Frustrating spins 1/2 on a wheel of 6 with spokes to alternate sites

All 7 sites have spin s = 1/2. H = Σ J Sᵢ·Sⱼ over 9 bonds:
J = 3 on 1–7, 3–7, 5–7
J = −1 on 1–2, 1–6, 2–3, 3–4
J = x on 4–5, 5–6
As x rises from 0, bound the first point x* at which the ground state's total spin changes.

Bounds are rounded outwards (lower ones down, upper ones up), and the intercepts and slopes of the states' lines are rounded up. Percentages come from the printed bounds.

Write H = A + xB. For x ≤ 0, Lieb–Mattis applies to the sublattices {1…6} and {7}, of spins 6×1/2 = 3 and 1/2, so S = 5/2. Let E be the lowest energy with S = 5/2, and F that of the other 3 sectors. Certified diagonalization (<0.1 s) gives, at x = 0:
S | multiplets | energy ≥ | slope ⟨B⟩ ≤
1/2 | 14 | −3.734 | −0.670
3/2 | 14 | −4.284 | 0.014
5/2 | 6 | −4.621 | 0.420
7/2 | 1 | 1.249 | 0.501

Split B into solvable pieces, with S(…) summing spins:
  S₅·S(4,6) ≥ −(1/2)×(1 + 1) = −1
So B ≥ −1. By Weyl, F ≥ −4.284 − x while E's state at x = 0 gives E ≤ −4.62 + 0.42x, so x* ≥ 0.336/1.42 ≥ 0.236.

E and F are concave, so they lie above their chords and below their states' lines ⟨A⟩ + x⟨B⟩. The spin holds while one of E's lines is under F's chords, and has changed once one of F's lines is under E's chords. A coarse scan first finds the spin changed at x = 1, so start there.
x = 1: E ≥ −4.231 with line −4.581 + 0.351x, and F ≥ −4.715 (S = 3/2) with line −3.812 − 0.902x.
  −4.62 + 0.42x minus F's chord is −0.336 at 0 and 0.515 at 1, so x* ≥ 1×0.336/0.851 ≥ 0.39.
  −3.812 − 0.902x minus E's chord is 0.809 at 0 and −0.483 at 1, so x* ≤ 1×0.809/1.292 ≤ 0.63.
x = 0.5: E ≥ −4.418 with line −4.613 + 0.393x, and F ≥ −4.29 (S = 3/2) with line −3.907 − 0.764x.
  [0, 0.5] is safe: at worst, at 0.5, −4.416 < −4.290.
  −4.613 + 0.393x minus F's chord is −0.1265 at 0.5 and 0.495 at 1, so x* ≥ 0.5 + 0.5×0.1265/0.6215 ≥ 0.601.
  −3.907 − 0.764x minus E's chord is 0.129 at 0.5 and −0.44 at 1, so x* ≤ 0.5 + 0.5×0.129/0.569 ≤ 0.614.
x = 0.62: E ≥ −4.3705 with line −4.6085 + 0.3841x, and F ≥ −4.3847 (S = 3/2) with line −3.8771 − 0.8186x.
  −4.6085 + 0.3841x minus F's chord is −0.12645 at 0.5 and 0.014342 at 0.62, so x* ≥ 0.5 + 0.12×0.12645/0.140792 ≥ 0.6077.
  −3.8771 − 0.8186x minus E's chord is 0.1316 at 0.5 and −0.014132 at 0.62, so x* ≤ 0.5 + 0.12×0.1316/0.145732 ≤ 0.6084.

So 0.6077 ≤ x* ≤ 0.6084. The width is 0.12% of the lower end, and Weyl's bound reached 39% of that end. To first order in x, S = 1/2 would cross at (−3.734 + 4.621)/(0.42 + 0.67) ≈ 0.814. Classical spins start to cant near 0.500. Further diagonalization finds a ground state with S = 3/2 at x = 0.61, 1, 1.5, 2, 3, 5 and 10.